Rydberg blockade on a 10-site patch of the square lattice, at detuning Δ = −1

10 atoms sit on a square grid of spacing 1 (dots are empty):
  .  1  .  .
  2  3  4  5
  6  7  8  9
  .  . 10  .
A radius of 1.2 blockades 12 pairs: 1–3, 2–3, 2–6, 3–4, 3–7, 4–5, 4–8, 5–9, 6–7, 7–8, 8–9, 8–10. No such pair may be doubly excited. In units of half the Rabi frequency, H = −Σ σˣᵢ − Δk on the allowed configurations, where k counts excited atoms and Δ = −1. Bound the lowest energy E₀.

Bounds, including those on Hψ/ψ, ⟨k⟩ and the cliques' levels, are rounded outwards (lower ones down, upper ones up). Widths come from the printed bounds.

Keeping the blockade only inside the cliques {1,3}, {2,6}, {4}, {5,9}, {7}, {8,10} enlarges the space, which can only lower the energy. Each clique is then a superatom whose drive grows as √size, with lowest level −(−1 + √(1 + 4×2))/2 = −1 and −(−1 + √(1 + 4×1))/2 > −0.619, so E₀ ≥ −4×1 − 2×0.619 = −5.238.

Off-diagonal elements are ≤ 0, so E₀ ≥ min Hψ/ψ for any ψ > 0 (Barta). The N(k) configurations with k excitations leave at most F(k) atoms free to be excited. Take ψ = 0.53ᵏ. Then Hψ/ψ (last column) is lowest for an excited set that leaves the most free:
k | N | such a set | its free atoms | F | −k/0.53 + k − 0.53F ≥
0 | 1 | {} | {1…10} | 10 | −5.3
1 | 10 | {1} | {2,4…10} | 8 | −5.13
2 | 33 | {1,2} | {4,5,7,8,9,10} | 6 | −4.96
3 | 46 | {1,2,7} | {4,5,9,10} | 4 | −4.79
4 | 29 | {1,2,7,10} | {4,5,9} | 3 | −5.14
5 | 8 | {1,2,4,7,9} | {10} | 1 | −4.97
6 | 1 | {1,2,4,7,9,10} | {} | 0 | −5.33
So this ψ gives E₀ ≥ −5.33. From above, ψ = 0.45ᵏ weights the rows by N×0.2025ᵏ, mostly k = 0 (20.8%), k = 1 (42.1%), k = 2 (28.1%), k = 3 (7.9%) and k = 4 (1.0%). The unrounded weights give ⟨k⟩ ≥ 1.264, so E₀ ≤ −(−1 + 2/0.45)⟨k⟩ ≤ −4.35.

Now let ψ be any function of k. Barta gives E₀ ≥ −5.03 if every ratio r(k) = ψ(k+1)/ψ(k) has F(k)r(k) ≤ 5.03 + k − k/r(k−1). Rounding each down:
  r(0) = 5.03/10 → 0.503
  r(1) = (5.03 + 1 − 1/0.503)/8 → 0.505
  r(2) = (5.03 + 2 − 2/0.505)/6 → 0.511
  r(3) = (5.03 + 3 − 3/0.511)/4 → 0.539
  r(4) = (5.03 + 4 − 4/0.539)/3 → 0.536
  r(5) = (5.03 + 5 − 5/0.536)/1 → 0.701
and finally 5.03 + 6 − 6/0.701 ≈ 2.5 ≥ 0. This is a tridiagonal eigenproblem with squared off-diagonals (k+1)F(k) = 10, 16, 18, 16, 15, 6. Rayleigh's upper bound replaces F(k) by its mean (k+1)N(k+1)/N(k), giving 10, 2²×33/10 ≈ 13.2, 3²×46/33 ≈ 12.5, 4²×29/46 ≈ 10.1, 5²×8/29 ≈ 6.90, 6²×1/8 ≈ 4.50.

Or each excited atom brings its own factor:
atoms | neighbours | factor | true occupation ≈
1, 10 | 1: {3} | 0.54 | 0.23
2, 9 | 2: {3,6} | 0.54 | 0.17
5, 6 | 5: {4,9} | 0.44 | 0.12
4, 7 | 4: {3,5,8} | 0.54 | 0.14
3, 8 | 3: {1,2,4,7} | 0.44 | 0.05
Of the 128 configurations, none is worse than the first of these three:
  {1,2,4,7,9,10} excited, none free: 6 − 6/0.54 ≥ −5.112
  {3,5,6,8} excited, none free: 4 − 4/0.44 ≥ −5.091
  none excited, all free: −6×0.54 − 4×0.44 ≥ −5.000
So E₀ ≥ −5.112, against −5.33 with one factor.

Barta's and Rayleigh's bounds, each optimized separately, with parameters counted after symmetry and widths relative to the 4.4401 that driving provably gains:
  ψ(k), from the two tridiagonal eigenvalues (6 parameters): [−5.0264, −4.3670], 15%
  a factor per excited atom (5 parameters): [−5.0339, −4.4311], 14%
  × a function of k (10 parameters): [−4.6994, −4.4335], 6.0%
  × a factor per free atom (14 parameters): [−4.4760, −4.4398], 0.82%
  × pair factors at distance 2 in the blockade graph (21 parameters): [−4.4608, −4.4399], 0.47%
  eigenvector (all 128 configurations): [−4.4402, −4.4401]

Eigenvectors also give E₀ ≥ −4.1082 at Δ = −1.25 and −4.8197 at −0.75. By concavity in Δ, the ground state's ⟨k⟩ lies between 4(4.4401 − 4.1082) = 1.3276 and 4(4.8197 − 4.4401) = 1.5184.